Lower bounds from smaller clusters, for charges (+4, −1, −1, −1, −1) of masses (3, 1, 1, 1, 1) in a plane

Five point charges move in a continuous plane, with H = Σ pᵢ²/2mᵢ + Σᵢ<ⱼ qᵢqⱼ/rᵢⱼ and ħ = 1. Particles 1 to 5 have charges +4, −1, −1, −1, −1 and masses 3, 1, 1, 1, 1. E is the bottom of the spectrum, at zero total momentum. No exclusion principle is imposed, as if identical particles were bosons or all had different internal states. Labels such as 12 name groups of particles. Bound E by splitting H.

Bounds are rounded outwards (lower ones down, upper ones up). Gaps, and percentages of them, come from the printed numbers.

If H is split into pieces, E is at least the sum of their ground energies. An attraction −g/r with kinetic energy νk²/2, where the momentum k is conjugate to the separation, has the ground energy −2g²/ν. An isolated pair has ν = 1/mᵢ + 1/mⱼ:
attracting pairs | g | ν | energy alone
12, 13, 14, 15 | 4 | 4/3 | −24

Drop the repulsions (23, 24, 25, 34, 35, 45) and divide each particle's kinetic energy equally among its attractions. Rounded down, the pairs get ν₁₂ = ν₁₃ = ν₁₄ = ν₁₅ = 13/12, so E ≥ −2[4 × 16/(13/12)] ≥ −118.16. Tuning the shares was found to gain under 1%.

At zero total momentum p₁ can be eliminated, and any combination Σcₙpₙ with cⱼ − cᵢ = 1 (and c₁ = 0) is conjugate to the separation of i and j. A semidefinite program picks
k₁₂ = p₂ + 0.117p₃ + 0.117p₄ + 0.117p₅, ν₁₂ = 1.278
k₁₃ = 0.117p₂ + p₃ + 0.117p₄ + 0.117p₅, ν₁₃ = 1.278
k₁₄ = 0.117p₂ + 0.117p₃ + p₄ + 0.117p₅, ν₁₄ = 1.278
k₁₅ = 0.117p₂ + 0.117p₃ + 0.117p₄ + p₅, ν₁₅ = 1.278
To three decimals, Σνk² is 1.33p₂² + 1.33p₃² + 1.33p₄² + 1.33p₅² + 0.668p₂·p₃ + 0.668p₂·p₄ + 0.668p₂·p₅ + 0.668p₃·p₄ + 0.668p₃·p₅ + 0.668p₄·p₅, and twice the kinetic energy is 1.333p₂² + 1.333p₃² + 1.333p₄² + 1.333p₅² + 0.667p₂·p₃ + 0.667p₂·p₄ + 0.667p₂·p₅ + 0.667p₃·p₄ + 0.667p₃·p₅ + 0.667p₄·p₅. Unrounded, the latter minus the former is positive semidefinite. So E ≥ −2[4 × 16/1.278] ≥ −100.16.

A triple can also keep part of a repulsion. Each takes a positive part of the kinetic form, which fixes its three ν (rounded here, with their shares of the isolated values; the rest of each is spent in triples that lack that pair). Its energy is at least inf (hφ)/φ for its Hamiltonian h and any φ > 0 (Barta). Here log φ is a polynomial of 255 terms in compactified distances, and Bernstein expansions verify the infimum. With optimized shares:
123 (and likewise 124, 125, 134, 135, 145): potential −(4/3)/r₁₂ − (4/3)/r₁₃ + 1/r₂₃, with ν₁₂ = 0.4408 (33%), ν₁₃ = 0.4408 (33%), ν₂₃ = 0.4943 (25%). Its pair 12 alone would have −8.066, and the triple is above −10.436.
So E ≥ −6 × 10.436 ≥ −62.62.

From above, 300 correlated Gaussians give E ≤ −60.32, in ball arithmetic. Relative to that energy:
pieces | E ≥ | gap | seconds
pairs, equal shares | −118.16 | 96% | –
pairs, mixed momenta | −100.16 | 66% | 0.02
triples | −62.62 | 3.8% | 35
Thus −62.62 ≤ E ≤ −60.32, from the row for triples. Triples close 94% of the gap that pairs leave.

The rest is uncertified. The triples' own trial energies add up to −62.09, so up to about 23% of their gap comes from bounding them, and the rest from the splitting. With the repulsions dropped, the best triples would give about −99.5. In the Gaussian state the repulsion is 31.0 (23, 24, 25, 34, 35, 45), or 78% of the pairs' gap of 39.84.

The relaxations' optimal ⟨1/r⟩, beside the Gaussian state's:
pairs | coupling | pairs' optimum | triples' optimum | Gaussians
12, 13, 14, 15 | −4 | 12.5 | 9.5 | 9.47
23, 24, 25, 34, 35, 45 | +1 | dropped | 4.6 | 5.16